The mixture A₄B₃C₃ in a one-dimensional trap, with contact forces

Four bosons A of mass 3, three bosons B of mass 3 and three bosons C of mass 4 move in ℝ, each with p²/2m + ½mx² (ħ = ω = 1). A pair at distance r has V = 0 for AA, V = −0.25δ(r) for AB, V = −0.75δ(r) for AC, V = −0.5δ(r) for BB, V = δ(r) for BC and V = 0.25δ(r) for CC. E is the ground-state energy.

Bounds, including those on the pairs' levels, are rounded outwards (lower ones down, upper ones up). The gap and percentages come from the printed numbers.

The total mass is 12 + 9 + 12 = 33. Post's identity makes H − 1/2 a sum of pair terms ½wp² + ½kr² + V, with k = mm′/33 and w = (m + m′)²/(33mm′). For gδ(r) the lowest level is η√(wk), where 2Γ(¾ − η/2)/Γ(¼ − η/2) = −γ and γ = g/(w³k)^¼.
pair | number | k | w | √(wk) | γ | η | level ≥
AA | 6 | 3/11 | 4/33 | 0.1818 | 0 | 0.5000 | 0.0909
AB | 12 | 3/11 | 4/33 | 0.18182 | −1.684024 | −1.34099 | −0.2439
AC | 12 | 4/11 | 49/396 | 0.21212 | −4.629337 | −10.70376 | −2.2705
BB | 3 | 3/11 | 4/33 | 0.181818 | −3.3680484 | −5.650118 | −1.0273
BC | 9 | 4/11 | 49/396 | 0.2121 | 6.172 | 1.3310 | 0.2823
CC | 3 | 16/33 | 4/33 | 0.2424 | 1.4584 | 0.9960 | 0.2414
So E ≥ 0.5 + 6 × 0.0909 − 12 × 0.2439 − 12 × 2.2705 − 3 × 1.0273 + 9 × 0.2823 + 3 × 0.2414 = −28.9444.

The internal kinetic energy of A₄, B₃ and C₃ can be reshared, since any normalized mix of pᵢ − P/N, pⱼ − P′/N′ and two species' relative momentum is conjugate to r, with P and P′ their total momenta. A share s from N bosons of total mass M gives like pairs w = 4s/M, and n unlike pairs √w = Σ√(s(N − 1)²/Mn) + √((M + M′)²/33MM′n). A gives 0.003 (was 4/11) to AA, 0.145 (was 3/11) to AB and 0.852 (was 4/11) to AC; B gives 0.438 (was 4/11) to AB, 0.508 (was 3/11) to BB and 0.054 (was 4/11) to BC; C gives 0.955 (was 4/11) to AC, 0.02 (was 3/11) to BC and 0.025 (was 4/11) to CC (0.21 s to optimize).
pair | w, rounded down | √(wk) | γ | η | level ≥
AA | 0.003 × 1/3 ≥ 0.0010000 | 0.01651 | 0 | 0.5000 | 0.0082
AB | [√(0.145 × 1/16) + √(0.438 × 1/27) + √(49/4752)]² ≥ 0.10504 | 0.1693 | −1.87496 | −1.6933 | −0.2867
AC | [√(0.852 × 1/16) + √(0.955 × 1/36) + √(1/99)]² ≥ 0.24417 | 0.29797 | −2.780515 | −3.83413 | −1.1425
BB | 0.508 × 4/9 ≥ 0.22577 | 0.24814 | −2.11246 | −2.17890 | −0.5407
BC | [√(0.054 × 4/81) + √(0.02 × 1/27) + √(49/3564)]² ≥ 0.038459 | 0.1183 | 14.83 | 1.4260 | 0.1686
CC | 0.025 × 1/3 ≥ 0.0083333 | 0.063564 | 10.862 | 1.40017 | 0.0890
Now E ≥ 0.5 + 6 × 0.0082 − 12 × 0.2867 − 12 × 1.1425 − 3 × 0.5407 + 9 × 0.1686 + 3 × 0.0890 = −16.4389.

From above take exp(−½Σar²), with a = 0.947 for AA, 0.136 for AB, 3.04 for AC, 1.34 for BB, −0.0433 for BC and 1.02 for CC. A pair has ⟨r²⟩ = (1/2)R and ⟨δ⟩ = 1/√(πR), where R is its resistance in a network of conductances a. Modes within A have stiffness 4 × 0.947 + 3 × 0.136 + 3 × 3.04 = 13.316, within B have stiffness 4 × 0.136 + 3 × 1.34 − 3 × 0.0433 = 4.4341 and within C have stiffness 4 × 3.04 − 3 × 0.0433 + 3 × 1.02 = 15.0901. Energies are rounded up.
pair | R | (1/4)a(1/m + 1/m′) | (1/4)kR | ⟨V⟩ | all such pairs
AA | 2/13.316 ≈ 0.1502 | 0.1579 | 0.0103 | 0 | 1.0092
AB | (3/4)/13.316 + (2/3)/4.4341 + 1/1.238 ≈ 1.014 | 0.0227 | 0.0692 | −0.1400 | −0.5772
AC | (3/4)/13.316 + (2/3)/15.0901 + 1/35.97 ≈ 0.1283 | 0.4434 | 0.0117 | −1.1813 | −8.7144
BB | 2/4.4341 ≈ 0.4510 | 0.2234 | 0.0308 | −0.4200 | −0.4974
BC | (2/3)/4.4341 + (2/3)/15.0901 + 1/1.1724 ≈ 1.0475 | −0.0063 | 0.0953 | 0.5513 | 5.7627
CC | 2/15.0901 ≈ 0.1325 | 0.1275 | 0.0161 | 0.3875 | 1.5933
With the centre of mass, E ≤ −0.9238.

So −16.4389 ≤ E ≤ −0.9238. The gap 15.5151 is 67% of the trial state's Σ|⟨V⟩| = 23.2, and resharing closed 45% of Post's. Gaussians of the unrounded widths overshoot the reshared levels by totals of 0.0226 for AA, 2.9015 for AB, 5.3839 for AC, 0.8299 for BB, 4.3846 for BC and 0.9910 for CC, leaving 1.0016 for the trial state's extra kinetic energy and rounding. Attraction wins, as E is below the free 5. Without the trap this state has internal energy −3.454 or less, so some of the atoms bind by themselves.

Changing only AB gives:
V for AB | A's share to AB | Post | reshared | upper
0.25δ(r) | 0.013 | −23.757 | −9.737 | 2.018
−0.125δ(r) | 0.055 | −26.380 | −13.075 | −0.122
−0.5δ(r) | 0.343 | −38.346 | −24.926 | −2.808